Local energies of the spin-1 Ising two-leg ladder with single-ion anisotropy and a field along x

Each cell n ∈ ℤ has spins aₙ and bₙ of length 1 (ħ = 1), and

H = Σₙ [aᶻₙaᶻₙ₊₁ + bᶻₙbᶻₙ₊₁ − aᶻₙbᶻₙ + (aᶻₙ)² + (bᶻₙ)² − 1.5 (aˣₙ + bˣₙ)].

Bound the ground-state energy per cell, e, by Barta's inequality with Jastrow functions.

Bounds are rounded outwards (lower ones down, upper ones and ⟨H⟩ up), but values after ≈ are rounded to the nearest. Gaps come from the printed bounds.

No off-diagonal element in the z basis is positive. The ground state is then nonnegative, so for any ψ > 0, e is an average of the local energy Hψ/ψ per cell over configurations, and at least its minimum. For spins of length s and z component m, put ψ = φ Π √binomial(2s, s + m). A step from m to m ± 1 then contributes s ∓ m in place of a square root. A pattern lists the sites in the order a₁, b₁, a₂, … and repeats. In patterns, +, 0 and − are m = 1, 0 and −1.

For φ = 1 the local energy is 0 on ++, −1 on +0, 2 on +−, −3 on 00, −2.5 on ++00 and −4 on ++−−, and a search of all patterns finds nothing lower than −4.

For φ = Πₙ u^((aᶻₙ)² + (bᶻₙ)²), lowering aᶻₙ multiplies φ by u^(−2aᶻₙ + 1); lowering bᶻₙ, by u^(−2bᶻₙ + 1) (with the values before the move).

pattern | local energy | at u = 7/6
++ | 3 − 3u⁻¹ | 0.4286
+0 | 2 − 1.5(u⁻¹ + u) | −1.0357
+− | 5 − 3u⁻¹ | 2.4286
00 | −3u | −3.5000
++−− | −1 − 3u⁻¹ | −3.5714
+0−0 | −1.5(u⁻¹ + u) | −3.0357

Each piece of the local energy depends on at most three consecutive spins, so a configuration is a path through overlapping words, and the lowest is a cycle. The table shows a few, including the lowest from a search of them all, the pattern ++−−, so e ≥ −25/7 ≈ −3.5714.

For φ = Πₙ u^((aᶻₙ)² + (bᶻₙ)²) v^(aᶻₙbᶻₙ) w^(aᶻₙaᶻₙ₊₁ + bᶻₙbᶻₙ₊₁) t^(bᶻₙaᶻₙ₊₁), lowering aᶻₙ multiplies φ by u^(−2aᶻₙ + 1) v^(−bᶻₙ) w^(−aᶻₙ₋₁ − aᶻₙ₊₁) t^(−bᶻₙ₋₁); lowering bᶻₙ, by u^(−2bᶻₙ + 1) v^(−aᶻₙ) w^(−bᶻₙ₋₁ − bᶻₙ₊₁) t^(−aᶻₙ₊₁).

pattern | local energy | at u = 5/6, v = 5/4, w = 4/5, t = 5/6
++ | 3 − 3u⁻¹v⁻¹w⁻²t⁻¹ | −2.4000
+0 | 2 − 1.5u⁻¹w⁻² − 0.75(uv⁻¹t⁻¹ + uvt) | −2.0635
+− | 5 − 3u⁻¹vw⁻²t | −0.8594
00 | −3u | −2.5000
++−− | −1 − 3u⁻¹v⁻¹w²t | −2.5360
+0−0 | −1.5u⁻¹w² − 0.75(uv⁻¹t + uvt⁻¹) | −2.5062
++0−0++−−0+0−−0+0−−++0−0 | 1/3 − 0.5(u⁻¹v⁻¹w + u⁻¹w²t⁻¹ + u⁻¹w² + u⁻¹vwt⁻¹) − 0.25(uv⁻¹w⁻¹t + uv⁻¹wt + uvw⁻¹t⁻¹ + uvwt⁻¹) | −2.54081

With words of five spins, the search finds no cycle below the pattern ++0−0++−−0+0−−0+0−−++0−0, so e ≥ −2.5409.

A matrix-product state of bond dimension 32 gives e ≤ −2.286. Each row below optimizes one factor for every product of z components of its type and of even degree. Distances count places in the order above. The factors printed above were simplified, so a row of the same type can do better. A gap is the distance to −2.286 as a fraction of that bound's depth below the infinite-temperature energy of 4/3.

products | factors | e ≥ | gap | some lowest patterns | ⟨H⟩ in ψ | time
one site | 2 | −3.542 | 35% | 00, ++−− | −1.794 | 0.01 s
pairs, distance ≤ 1 | 4 | −3.088 | 22% | 00, ++−−, +0−0 | −2.016 | 0.01 s
pairs, distance ≤ 2 | 6 | −2.468 | 5.0% | 00, ++−−, +++0+−−−−0−+ | −2.268 | 0.04 s
pairs, distance ≤ 3 | 8 | −2.448 | 4.5% | ++, 00, +++− | −2.276 | 0.1 s
pairs, distance ≤ 4 | 10 | −2.414 | 3.5% | 00, ++−− | not computed | 0.6 s
degree ≤ 4, distance ≤ 1 | 6 | −3.087 | 22% | 00, ++−−, +0−0 | −2.018 | 0.02 s
degree ≤ 4, distance ≤ 2 | 16 | −2.416 | 3.6% | 00, ++−−, +0−−0+00 | −2.271 | 0.06 s

So local energies and that state give −2.414 ≤ e ≤ −2.286. The lower bound comes from the optimized factors of the row “pairs, distance ≤ 4”, by a separate certificate that is not printed. For comparison, locally translation-invariant density matrices on four spins give e ≥ −2.387 (0.05 s), a gap of 0.101, which is 1.3 times narrower than the 0.128 of local energies. Altogether, with those density matrices, −2.387 ≤ e ≤ −2.286.